The mixture A₅B₃ in a three-dimensional trap, with Coulomb forces

Five bosons A of mass 4 and three bosons B of mass 3 move in ℝ³, each with p²/2m + ½mx² (ħ = ω = 1). A pair at distance r has V = 1/r for AA, V = 0.5/r for AB and V = 0.25/r for BB. E is the ground-state energy.

Bounds, including those on the pairs' levels, are rounded outwards (lower ones down, upper ones up). The gap and its percentage come from the printed numbers.

The total mass is 20 + 9 = 29. Post's identity makes H − 3/2 a sum of pair terms ½wp² + ½kr² + V, with k = mm′/29 and w = (m + m′)²/(29mm′). Bazley's projection certifies their levels.
pair | number | k | w | √(wk) | first order | level ≥
AA | 10 | 16/29 | 4/29 | 0.27586 | 0.4138 + 1.5958 | 1.4791
AB | 15 | 12/29 | 49/348 | 0.2414 | 0.3621 + 0.7387 | 0.9274
BB | 3 | 9/29 | 4/29 | 0.206897 | 0.3103 + 0.3455 | 0.6023
So E ≥ 1.5 + 10 × 1.4791 + 15 × 0.9274 + 3 × 0.6023 = 32.0089.

The internal kinetic energy of A₅ and B₃ can be reshared, since any normalized mix of pᵢ − P/N, pⱼ − P′/N′ and two species' relative momentum is conjugate to r, with P and P′ their total momenta. A share s from N bosons of total mass M gives like pairs w = 4s/M, and n unlike pairs √w = Σ√(s(N − 1)²/Mn) + √((M + M′)²/29MM′n). A gives 0.66 (was 20/29) to AA and 0.34 (was 9/29) to AB; B gives 0.64 (was 20/29) to AB and 0.36 (was 9/29) to BB (0.45 s to optimize).
pair | w, rounded down | √(wk) | first order | level ≥
AA | 0.66 × 1/5 ≥ 0.13200 | 0.26987 | 0.4048 + 1.6134 | 1.4734
AB | [√(0.34 × 4/75) + √(0.64 × 4/135) + √(29/2700)]² ≥ 0.14137 | 0.24186 | 0.3628 + 0.7380 | 0.9278
BB | 0.36 × 4/9 ≥ 0.16000 | 0.222834 | 0.3343 + 0.3329 | 0.6198
Now E ≥ 1.5 + 10 × 1.4734 + 15 × 0.9278 + 3 × 0.6198 = 32.0104.

From above take exp(−½Σar²), with a = 0.17 for AA, 0.23 for AB and 0.22 for BB. A pair has ⟨r²⟩ = (3/2)R and ⟨1/r⟩ = 2/√(πR), where R is its resistance in a network of conductances a. Modes within A have stiffness 5 × 0.17 + 3 × 0.23 = 1.54 and within B have stiffness 5 × 0.23 + 3 × 0.22 = 1.81. Energies are rounded up.
pair | R | (3/4)a(1/m + 1/m′) | (3/4)kR | ⟨V⟩ | all such pairs
AA | 2/1.54 ≈ 1.2987 | 0.0638 | 0.5374 | 0.9902 | 15.9140
AB | (4/5)/1.54 + (2/3)/1.81 + 1/3.450 ≈ 1.1777 | 0.1007 | 0.3655 | 0.5199 | 14.7915
BB | 2/1.81 ≈ 1.105 | 0.1100 | 0.2572 | 0.2684 | 1.9068
With the centre of mass, E ≤ 34.1123.

So 32.0104 ≤ E ≤ 34.1123. The gap 2.1019 is 11% of the trial state's Σ|⟨V⟩| = 18.5, and resharing gained little. Gaussians of the unrounded widths overshoot the reshared levels by totals of 1.3043 for AA, 0.7145 for AB and 0.0432 for BB, leaving 0.0399 for the trial state's extra kinetic energy and rounding.

Scaling every V gives:
V for AB | A's share to AB | Post | reshared | upper
0.1/r | 0.36 | 17.085 | 17.092 | 17.263
2/r | 0.32 | 68.356 | 68.357 | 77.993